Magnetization steps of spins 1 on a ring of 20 with third-neighbour bonds

All 20 sites have spin s = 1. H = Σ J Sᵢ·Sⱼ over 40 bonds:
J = 3 on 1–4, 1–18, 2–5, 2–19, 3–6, 3–20, 4–7, 5–8, 6–9, 7–10, 8–11, 9–12, 10–13, 11–14, 12–15, 13–16, 14–17, 15–18, 16–19, 17–20
J = 2 on the path 1–2–…–20, 1–20
Bound the lowest energy E(S) of each total spin. With M the total Sᶻ, which M are provably the ground state's in H − hM?

Bounds on E(S) are rounded outwards (lower ones down, upper ones up). Gaps, steps and percentages come from the printed numbers.

The polarized state has E(20) = 20×2 + 20×3 = 100. A magnon Σ uᵢS⁻ᵢ lowers this by ε if εuᵢ = Σⱼ J sⱼ(uᵢ − uⱼ). Here Σⱼ J sⱼ is 10 on every site, which leads to ε(ε − 10)²(ε − 20)(ε² − 15ε + 55)²(ε² − 25ε + 155)²(ε⁴ − 40ε³ + 535ε² − 2700ε + 4105)² = 0. The largest ε is 20. With each spin split into 2s spins 1/2, magnons are bosons whose hard cores and SᶻSᶻ repulsion (J > 0) only raise the energy, so E(20 − k) ≥ 100 − 20k, and ε is the saturation field. A mode with this ε has u = 1 on {1,3,5,7,9,11,13,15,17,19} and −1 on {2,4,6,8,10,12,14,16,18,20}.

For S = 5, split H − 2M into solvable pieces and their symmetry images, whose minima add up to a lower bound. S(A) sums the spins on the sites A, and a ⊗ b → c gives the sizes of two spins and of their sum. M′ is a piece's own M:
  S₁·S₄ − M′ is least at 1 ⊗ 1 → 0: −2 − 1×0 = −2 [20 images]
  S₁·S(2,4,18,20) is least at 1 ⊗ 4 → 3: −5 [20 images]
Bonds in several pieces get their full J: 2×1 = 2 on 1–2; 3×1 = 3 on 1–4 (and bonds equivalent by symmetry). The pieces' fields total 2×1 = 2 on every site. The sum is −20×2 − 20×5 = −140, so at M = S, E(S) ≥ −140 + 2S.

A moment bound minimizes ⟨H⟩ requiring only ⟨O†O⟩ ≥ 0 for spin polynomials O of a given degree, and that S² acts as S(S+1) in the moments used. From degree 2 it also uses two facts about a sector's lowest state: ⟨[H, Sᵢ·Sⱼ×Sₖ]⟩ = 0, and ⟨[O, [H, O]]⟩ ≥ 0 for O = Σ c Sᵢ·Sⱼ. At S = 5 the sizes are 10 (<0.1 s) and 540 (2 s) moments. Certified bounds on E(S), with the pieces retuned for each S:
S | multiplets | magnons ≥ | pieces ≥ | degree 1 ≥ | degree 2 ≥ | trial ≤
19 | 19 | 80.00 | 80.00 | −10.01 | 79.26 | 80.00
18 | 190 | 60.00 | 60.00 | −29.01 | 59.54 | 60.75
17 | 1310 | 40.00 | 40.00 | −47.01 | 40.81 | 42.37
16 | 6935 | 20.00 | 20.00 | −64.01 | 23.09 | 24.88
15 | 29,849 | 0.00 | 0.00 | −80.01 | 6.37 | 8.32
14 | 108,186 | −20.00 | −16.00 | −95.01 | −9.34 | −7.30
13 | 338,010 | −40.00 | −32.00 | −109.01 | −24.03 | −21.95
12 | 925,395 | −60.00 | −48.00 | −122.01 | −37.71 | −35.63
11 | 2,246,465 | −80.00 | −64.00 | −134.01 | −50.35 | −48.33
10 | 4,877,300 | −100.00 | −80.00 | −145.01 | −61.97 | −60.02
9 | 9,528,500 | −120.00 | −90.00 | −155.01 | −72.56 | −70.70
8 | 1.7×10⁷ | −140.00 | −100.00 | −164.01 | −82.10 | −80.36
7 | 2.7×10⁷ | −160.00 | −110.00 | −172.01 | −90.60 | −89.00
6 | 3.9×10⁷ | −180.00 | −120.00 | −179.01 | −98.05 | −96.59
5 | 5.1×10⁷ | −200.00 | −130.00 | −185.01 | −104.44 | −103.13
4 | 5.9×10⁷ | −220.00 | −130.00 | −190.01 | −109.77 | −108.62
3 | 6.1×10⁷ | −240.00 | −130.00 | −194.01 | −114.03 | −113.04
2 | 5.4×10⁷ | −260.00 | −130.00 | −197.01 | −117.23 | −116.39
1 | 3.7×10⁷ | −280.00 | −130.00 | −199.01 | −119.36 | −118.64
0 | 1.3×10⁷ | −300.00 | −130.00 | −200.01 | −120.41 | −119.77

Relative to the spectrum's width, about 100 + 119.77 = 219.77, the worst gaps to the trial energies are 82% for magnons (at S = 0), 12% for pieces (at S = 5), 41% for degree 1 (at S = 19) and 0.95% for degree 2 (at S = 12).

M = S is lowest wherever its trial energy − hS is below the lower bound − hS′ of every other spin S′. That proves these steps below saturation:
  M = 0 between h = 0 and −119.36 + 119.77 = 0.41
This, at M = 0, spans 2.1% of the saturation field. The table leaves M = 1, 2, 3, 4, 5, 6, 7, 8, 9, 10, 11, 12, 13, 14, 15, 16, 17, 18 and 19 undecided. The graph is bipartite, so Lieb–Mattis gives S = 0 at h = 0 without any numerics.